Random isotopes in a harmonic two-sublattice square lattice: the zero-point energy

Atoms of mass 1 (A) and 2 (B) on the infinite two-sublattice square lattice (A and B sites alternate as on a chessboard) have one displacement x each. An A site (1/2 of all) has 4 neighbours, and a B site has 4 neighbours. A bond costs ½K(x_i − x_j)², with K = 1. Independently, with probability 1/2, each atom has its mass multiplied by 9.
Bound the quantum ground-state energy per atom, e, with ħ = 1.

Bounds and ranges, including those in percent, are rounded outwards (lower ends down, upper ends up). Gaps and other percentages come from the printed bounds.

Let ξ = 1 or 1/9 be the factor on an atom's inverse mass, so that ξ_k = ⟨ξᵏ⟩ = 5/9, 41/81, 365/729, 3281/6561, 29525/59049. With D the force-constant matrix in mass-weighted coordinates, e = ½ tr √D per atom. This is 0.81888 to 0.81892 if every ξ = 1, and 0.27296 to 0.27298 if every ξ = 1/9. It is jointly concave in the ξ's and, as a trace norm, jointly convex in their square roots. By Jensen's inequality, the uniform crystal with ξ = 5/9 gives e ≤ 0.6104, and that with ξ = 4/9 = ⟨√ξ⟩² gives e ≥ 0.5459. The latter is also the energy of two pure domains, up to rounding.

At most μ₀ = 1 mode per atom can have ω > 0. The moments μ_k = tr Dᵏ per atom are sums over closed walks on the atoms. Staying has the weight 4/m on A and 4/m on B, and stepping along a bond −K/m. Using one atom j times brings a factor ξ_j:
μ₁ = 3ξ₁ = 5/3
μ₂ = 10ξ₂ + 2ξ₁² = 460/81
μ₃ = 36ξ₃ + 18ξ₁ξ₂ = 1870/81
μ₄ = 136ξ₄ + 80ξ₁ξ₃ + 33ξ₂² + 6ξ₁²ξ₂ + 2ξ₁⁴ = 218363/2187
μ₅ = 528ξ₅ + 360ξ₁ξ₄ + 255ξ₂ξ₃ + 45ξ₁²ξ₃ + 45ξ₁ξ₂² + 30ξ₁³ξ₂ = 2917075/6561

Now 2e sums ω over the modes, and μ_k sums ω²ᵏ. By Hölder's inequality, e ≤ ½√(μ₀μ₁) ≤ 0.6455 and e ≥ ½√(μ₁³/μ₂) ≥ 0.4514. Polynomials that are nonnegative for ω ≥ 0 and have no odd power beyond ω, summed over the modes, do better:
(ω − 1)²(ω − 2)²(ω² + 6ω + 11) = ω⁶ − 12ω⁴ + 75ω² − 108ω + 44 ≥ 0, so 216e ≤ 44μ₀ + 75μ₁ − 12μ₂ + μ₃, or e ≤ 0.5738.
ω(ω − 1)²(ω − 2)²(11ω³ + 66ω² + 139ω + 108) = 11ω⁸ − 114ω⁶ + 411ω⁴ − 740ω² + 432ω ≥ 0, so 864e ≥ 740μ₁ − 411μ₂ + 114μ₃ − 11μ₄, or e ≥ 0.5009.

Such polynomials with n double roots need the moments up to μ_2n, and the best roots are Gauss nodes. The moments are exact, from an expansion in the fluctuations of ξ with the listed number of terms.
n | μ_2n/μ_(2n−1) | terms | e ≥ | e ≤ | gap/upper bound | seconds from n − 1 to n
2 | 4.32 | 110 | 0.509 | 0.568 | 10% | 0.003
3 | 4.53 | 604 | 0.5268 | 0.5551 | 5.1% | 0.006
4 | 4.63 | 3062 | 0.5407 | 0.5525 | 2.1% | 0.01
5 | 4.70 | 14810 | 0.5431 | 0.5511 | 1.5% | 0.05
6 | 4.78 | 70116 | 0.5453 | 0.5504 | 0.93% | 0.3
8 | 4.91 | 1503882 | 0.54774 | 0.54984 | 0.38% | 8
In all, 0.54774 ≤ e ≤ 0.54984.

The random mixture lies 0.3% to 0.8% above two pure domains, so zero-point motion strictly favours demixing. At other probabilities, with n = 7 or the domains for the lower bound:
probability | μ₁ | μ₂ | e ≥ | e ≤ | excess over domains
0.1 | 41/15 | 7204/675 | 0.76433 | 0.76606 | 0.0005% to 0.2319%
0.25 | 7/3 | 236/27 | 0.68307 | 0.68567 | 0.09% to 0.48%
0.75 | 1 | 76/27 | 0.40974 | 0.41266 | 0.06% to 0.79%
0.9 | 0.6 | 268/225 | 0.32755 (domains) | 0.32946 | at most 0.59%